Do 5pσ and 5fφ cross in FN¹⁵⁺?

An electron in ℝ³ has H = −½Δ − 9/r_A − 7/r_B in atomic units, with A and B fixed R apart. In ξ = (r_A+r_B)/R and η = (r_B−r_A)/R, the level 5pσ has axial angular momentum m = 0, 3 nodes in ξ and one node in η, and 5fφ has m = 3, one node in ξ and no node in η (the names are those of the united atom). Are their energies E(R) ever equal?

Bounds are rounded outwards (lower ones down, upper ones up). The column "apart by at least" and the percentage come from the printed bounds.

5pσ starts from charge 16's 5p as −128/25 − 17.20R². 4sσ and 5pσ never cross, so at large R they end at −81/32 (n = 4 on A) and −81/50 (n = 5 on A), 5pσ with parabolic numbers n₁ = 3, n₂ = 1. There it is about −81/50 − 7/R + 35/(3R²).
5fφ starts from charge 16's 5f as −128/25 + (128/125)R². At large R, 5fφ becomes A's n = 5 parabolic state with n₁ = 1, n₂ = 0, at −81/50. There it is about −81/50 − 7/R + 35/(6R²).
These series put 5pσ lower at small R and 5fφ lower at large R.

With E = −2p²/R², 2r_Ar_B(H−E) is the sum of X = −∂(ξ²−1)∂ + m²/(ξ²−1) + p²(ξ²−1) − 16Rξ on ξ > 1 and Y = −∂(1−η²)∂ + m²/(1−η²) + p²(1−η²) − 2Rη on |η| < 1. 5pσ pairs X's fourth eigenvalue α with Y's second β, and 5fφ the second with the lowest. As α + β grows with p and vanishes at the level, a level is above a trial energy exactly when its α + β > 0 there. On Laguerre and Legendre series, X and Y are diagonal plus a sum of squares. Dropping the squares beyond a cut gives exact floors under α and β, and zeroing the coefficients beyond it gives ceilings.
At R = 1 and p = 1.51, 5pσ has α ≤ −3.7 and β ≤ 3.5, so α + β ≤ −0.2; 5fφ has α ≥ −13.76 and β ≥ 13.96, so α + β ≥ 0.2. So 5pσ < −2(1.51/1)² < 5fφ.
At R = 1.5 and p = 2.16, 5pσ has α ≥ −5.0 and β ≥ 5.1, so α + β ≥ 0.1; 5fφ has α ≤ −16.03 and β ≤ 15.98, so α + β ≤ −0.05. So 5fφ < −2(2.16/1.5)² < 5pσ.
Hence they cross between 1 and 1.5. At 1.5, cuts at N Laguerre and L Legendre terms give:
N | L | 5fφ | 5pσ | apart by at least | time
5 | 3 | [−4.18, −4.15] | [−4.23, −4.10] | overlap | 6 ms
5 | 5 | [−4.1551, −4.1550] | [−4.1291, −4.1192] | 0.0259 | 6 ms
6 | 7 | [−4.1551, −4.1550] | [−4.1254, −4.1252] | 0.0296 | 6 ms

Bisecting [1, 1.5], with cuts that enclose each level to 1/30 of their difference before rounding:
R | 5pσ | 5fφ | lower | N, L (each the larger of the two levels')
1.2 | [−4.401, −4.400] | [−4.373, −4.371] | 5pσ | 6, 6
1.4 | [−4.212, −4.211] | [−4.226, −4.225] | 5fφ | 6, 6
1.3 | [−4.3037, −4.3035] | [−4.2977, −4.2976] | 5pσ | 6, 6
1.35 | [−4.2572, −4.2570] | [−4.2612, −4.2611] | 5fφ | 6, 6
1.32 | [−4.2849, −4.2848] | [−4.2830, −4.2829] | 5pσ | 7, 6
1.34 | [−4.2664, −4.2662] | [−4.2685, −4.2684] | 5fφ | 6, 7
1.33 | [−4.27554, −4.27553] | [−4.27570, −4.27569] | 5fφ | 7, 7
1.325 | [−4.28018, −4.28017] | [−4.27935, −4.27933] | 5pσ | 7, 7
1.328 | [−4.27740, −4.27738] | [−4.27716, −4.27715] | 5pσ | 7, 7
A crossing lies in [1.328, 1.33], a range of 0.15%. The product RE falls as R grows, by the virial theorem, so the energy there is between 1.33×(−4.2756)/1.328 ≥ −4.283 and 1.328×(−4.2773)/1.33 ≤ −4.270, using long cuts for 5pσ's floor at 1.33 and its ceiling at 1.328.

There, uncertified, 5pσ has kinetic energy 3.04, ⟨ξ⟩ = 2.47 and ⟨η⟩ = −0.44 in its eigenfunctions of X and Y, and 5fφ has 3.31, 2.67 and 0.08, so the slopes differ by 0.27/1.33 ≈ 0.20.

Since RE falls, on a stretch [x, y] the difference 5pσ − 5fφ is at least (y × 5pσ's floor at y − x × 5fφ's ceiling at x)/y:
on [2.905, 3], (2.905×3.385 − 3×3.262)/3 ≥ 0.0158;
on [2.812, 2.905], (2.812×3.425 − 2.905×3.299)/2.905 ≥ 0.0163;
on [2.722, 2.812], (2.722×3.464 − 2.812×3.337)/2.812 ≥ 0.0161;
on [2.635, 2.722], (2.635×3.504 − 2.722×3.375)/2.722 ≥ 0.0170;
on [2.551, 2.635], (2.551×3.544 − 2.635×3.414)/2.635 ≥ 0.0170;
on [2.471, 2.551], (2.471×3.583 − 2.551×3.453)/2.551 ≥ 0.0176;
on [2.395, 2.471], (2.395×3.62 − 2.471×3.492)/2.471 ≥ 0.0166;
on [1.5, 1.501], (1.5×4.155 − 1.501×4.125)/1.501 ≥ 0.0272.
With 26 more such stretches, not shown, that excludes a crossing from 1.5 to 3.